Casimir bounds for Cr₆Ni₂ as a triangular trapezohedron

Sites 1…6 are Cr³⁺ (s = 3/2); sites 7, 8 are Ni²⁺ (s = 1). H = Σ J Sᵢ·Sⱼ over 12 bonds (model values, cm⁻¹):
J = 16 on 1–2, 1–6, 1–7, 2–3, 2–8, 3–4, 3–7, 4–5, 4–8, 5–6, 5–7, 6–8
Bound E₀, the lowest of its 36,864 energies, by splitting H into solvable pieces.

Bounds are rounded outwards (lower ones down, upper ones up). Gaps, the slack and its shares come from the printed numbers.

If H is a sum of pieces, E₀ is at least the sum of their lowest eigenvalues. S(A) sums the spins on the sites A, so S(A)² = Σ s(s+1) + 2Σ Sᵢ·Sⱼ. Two such spins of sizes a and b, coupled to c (written a ⊗ b → c), have S(A)·S(B) = [c(c+1) − a(a+1) − b(b+1)]/2. Images are under the 12 symmetries generated by (2 6)(3 5) and (1 2 3 4 5 6)(7 8).

Minimizing each bond, E₀ ≥ −6×16×(3/2)×(3/2 + 1) − 6×16×1×(3/2 + 1) = −600. That would need S₁·S(2,6,7) = −2×3.75 − 2.5 = −10, below its minimum −7.5.

A star is a site with some of its neighbours. A linear program shares the couplings among stars:
  8 S₁·S(2,6,7) ≥ −8×(3/2)×(4 + 1) = −60; likewise S₂·S(1,3,8), S₃·S(2,4,7), S₄·S(3,5,8), S₅·S(4,6,7) and S₆·S(1,5,8)
  8 S₇·S(1,3,5) ≥ −8×1×(9/2 + 1) = −44; likewise S₈·S(2,4,6)
Pairs in several pieces get their full J: 2×8 = 16 on 1–2, 1–7 (and pairs equivalent by symmetry). So E₀ ≥ −6×60 − 2×44 = −448. Bicliques such as S(1,3)·S(2,7) gain nothing.

Any state's mean energy bounds E₀ from above. A collinear state with 2, 4, 6, 7 down satisfies every bond and gives −6×36 − 6×24 = −360. In a coupled state Sᵢ acts as gᵢS(A) (projection theorem), with g = 1 at first. Joining A to B adds the energy K times the product S(A)·S(B), where K = Σ J gᵢgⱼ over the bonds between them:
  Align S(2,6,7) to 4: g = 1/4 for s = 1 and 3/8 for s = 3/2.
  Align S(3,5,8) to 4: g = 1/4 for s = 1 and 3/8 for s = 3/2.
  S₁ with S(2,6,7), 3/2 ⊗ 4 → 5/2: product (8.75 − 3.75 − 20)/2 = −7.5, K = 2×16×(3/8) + 16×(1/4) = 16, energy −120; g scales by (3.75 − 7.5)/8.75 = −3/7 and 10/7.
  S(3,5,8) with S₄, 4 ⊗ 3/2 → 5/2: product (8.75 − 20 − 3.75)/2 = −7.5, K = 2×16×(3/8) + 16×(1/4) = 16, energy −120; g scales by (20 − 7.5)/8.75 = 10/7 and −3/7.
  S(1,2,6,7) with S(3,4,5,8), 5/2 ⊗ 5/2 → 0: product (0 − 8.75 − 8.75)/2 = −8.75, K = 2×16×(15/28)×(15/28) + 4×16×(5/14)×(15/28) = 150/7, energy −187.5.
So E₀ ≤ −2×120 − 187.5 = −427.5, with S = 0.

method | certified E₀ | relative gap to −438.08
12 bonds | ≥ −600.00 | 37%
+ 32 stars | ≥ −448.00 | 2.3%
+ 6 bicliques | ≥ −448.00 | 2.3%
+ mixtures of S(A)², S(B)², S(A)·S(B) (<0.1 s) | ≥ −448.00 | 2.3%
SDP, ⟨O†O⟩ ≥ 0 for O linear in the spins (6 moments, <0.1 s) | ≥ −622.91 | 42%
SDP, O quadratic (59 moments, 0.1 s) | ≥ −439.13 | 0.24%
collinear | ≤ −360.00 | 18%
coupled | ≤ −427.50 | 2.4%
diagonalization (blocks ≤ 946, 1 s) | −438.09 to −438.08 | 0

Uncertified ⟨Sᵢ·Sⱼ⟩, averaged over images, in the ground state (coupled state in brackets): −2.77 (−2.71) on 1–2, −1.80 (−1.74) on 1–7. The last split's slack, −438.08 + 448 = 9.92, divides among its pieces by how far their means in that state (from unrounded correlations) exceed their minima:
piece | mean | minimum | share with images
8 S₁·S(2,6,7) | −58.63 | −60 | 83%
8 S₇·S(1,3,5) | −43.14 | −44 | 17%

Diagonalization finds S = 0 for the ground state. It puts other total spins, led by 1, above −425.86, so at least 12.22 cm⁻¹ higher.